Replacing the long-range repulsion in a 12-dot piece of the triangular lattice by a short-range lower bound

The dots, with one orbital each, lie on a triangular grid:

 1   2           3   4
   5   6   7   8   9
        10  11
          12

The 19 nearest-neighbour bonds are 1–2, 3–4, 5–6–7–8–9, 10–11–12, 1–5, 2–5, 2–6, 3–8, 3–9, 4–9, 6–10, 7–10, 7–11, 8–11 and 10–12. The Hamiltonian is H = −t Σ hᵢⱼ + U Σ nᵢ↑nᵢ↓ + Σ Vᵢⱼnᵢnⱼ, where hᵢⱼ = Σσ (c†ᵢσ cⱼσ + h.c.) hops along a bond. Here t = 1 and U = 4, so energies are in units of t. The last sum has each pair of dots once. At r spacings apart, Vᵢⱼ is 1/r rounded to 0.01.

E₀ is the lowest energy of this finite extended Hubbard model with three electrons. How much of the repulsion can a short-range model keep, while staying below it as an operator?

Bounds are rounded outwards (lower ones down, upper ones up), and the uniform repulsion W is rounded down. Errors come from the printed numbers.

Up to one-body terms the repulsion is ½Σᵢⱼ Vᵢⱼnᵢnⱼ, with Vᵢᵢ = U. Some of its rows are:
dot 1: 4.00, 1.00, 0.25, 0.20, 1.00, 0.58, 0.38, 0.28, 0.22, 0.38, 0.29, 0.28
dot 2: 1.00, 4.00, 0.33, 0.25, 1.00, 1.00, 0.58, 0.38, 0.28, 0.50, 0.38, 0.33
dot 5: 1.00, 1.00, 0.28, 0.22, 4.00, 1.00, 0.50, 0.33, 0.25, 0.58, 0.38, 0.38
dot 6: 0.58, 1.00, 0.38, 0.28, 1.00, 4.00, 1.00, 0.50, 0.33, 1.00, 0.58, 0.50
dot 7: 0.38, 0.58, 0.58, 0.38, 0.50, 1.00, 4.00, 1.00, 0.50, 1.00, 1.00, 0.58
dot 10: 0.38, 0.50, 0.38, 0.29, 0.58, 1.00, 1.00, 0.58, 0.38, 4.00, 1.00, 1.00

Put xᵢ = nᵢ − ρᵢ, with ρ = (0.18, 0.27, 0.27, 0.18, 0.27, 0.29, 0.27, 0.29, 0.27, 0.29, 0.29, 0.13) rounded from the symmetry-averaged density of H's numerical ground state and adjusted so that Σxᵢ = 0; all eigenvalues below are on such neutral vectors. If V − W is positive semidefinite on them, dropping ½x·(V − W)x can only lower the energy. This is Onsager's argument, and it leaves the repulsion W and a one-body potential. The simpler model's ground state, tried in the full H, also gives an upper bound. A uniform on-site W can be as large as V's least eigenvalue, 2.639, whose charge pattern is (0.20, −0.20, −0.20, 0.20, −0.26, 0.50, −0.45, 0.50, −0.26, −0.04, −0.04, 0.04). With W = 2.63, the dropped term's mean in H's numerical ground state is spread over V's eigenvectors as follows.

eigenvalue v | ⟨x²⟩ along it | ½(v − 2.63)⟨x²⟩
2.639 | 0.2673 | 0.001
2.651 | 0.2714 | 0.003
2.770 | 0.2349 | 0.016
2.908 | 0.2447 | 0.034
2.997 | 0.2397 | 0.044
2.999 | 0.2598 | 0.048
3.046 | 0.2249 | 0.047
3.470 | 0.2301 | 0.097
3.707 | 0.1861 | 0.100
4.857 | 0.1116 | 0.124
5.693 | 0.0670 | 0.103

A small semidefinite program then chooses, for each of three ranges, a W that is positive semidefinite on neutral vectors and makes that mean nearly least, and V − W ⪰ 0 is checked exactly after rounding. The table has one entry of each symmetry class where some W isn't 0.

dot or pair | V | W on-site | W up to one bond | W up to two bonds
1 | 4.00 | 2.64 | 3.46 | 3.68
2 | 4.00 | 2.90 | 3.52 | 3.65
5 | 4.00 | 2.93 | 3.23 | 3.67
6 | 4.00 | 2.41 | 3.18 | 3.51
7 | 4.00 | 2.64 | 2.91 | 3.41
10 | 4.00 | 2.68 | 3.23 | 3.44
12 | 4.00 | 2.92 | 3.64 | 3.43
1–2 | 1.00 | 0 | 0.59 | 0.71
1–5 | 1.00 | 0 | 0.42 | 0.73
2–5 | 1.00 | 0 | 0.46 | 0.70
2–6 | 1.00 | 0 | 0.43 | 0.60
5–6 | 1.00 | 0 | 0.28 | 0.62
6–7 | 1.00 | 0 | 0.27 | 0.49
6–10 | 1.00 | 0 | 0.28 | 0.51
7–10 | 1.00 | 0 | 0.19 | 0.46
10–11 | 1.00 | 0 | 0.36 | 0.53
10–12 | 1.00 | 0 | 0.50 | 0.50
1–6 | 0.58 | 0 | 0 | 0.24
2–7 | 0.58 | 0 | 0 | 0.14
2–10 | 0.50 | 0 | 0 | 0.09
5–7 | 0.50 | 0 | 0 | 0.07
5–10 | 0.58 | 0 | 0 | 0.17
6–8 | 0.50 | 0 | 0 | 0.07
6–11 | 0.58 | 0 | 0 | 0.13
6–12 | 0.50 | 0 | 0 | 0.08
7–12 | 0.58 | 0 | 0 | 0.06

Each interacting model's energy is certified by Cholesky factorization in every spin sector, in about 0.1 s. The best determinant found gives −7.415, which is 0.148 above the last row's upper bound. Errors are measured from that bound, as shares of this correlation energy.

W | largest eigenvalue of V − W | dropped term's mean in H's state | Σ⟨nᵢ↑nᵢ↓⟩ in the simpler model | E₀ ≥ | E₀ ≤ | lower bound's error
none (Hartree) | 5.69 | 3.691 | 0.16 | −11.445 | −7.281 | 2623%
uniform on-site | 3.06 | 0.617 | 0.08 | −8.216 | −7.520 | 441%
on-site | 2.95 | 0.523 | 0.08 | −8.124 | −7.519 | 379%
up to one bond | 1.29 | 0.159 | 0.07 | −7.727 | −7.558 | 111%
up to two bonds | 0.27 | 0.058 | 0.06 | −7.621 | −7.562 | 39%
all of V | 0.00 | 0.000 | 0.06 | −7.564 | −7.563 | –

Cutting V off in the fluctuations x, while keeping the one-body potential, isn't safe. Taking U alone or U and the bonds' Vᵢⱼ as W leaves least eigenvalues of −1.36 and −1.59 in V − W, and gives energies of about −6.600 and −7.409, both above E₀.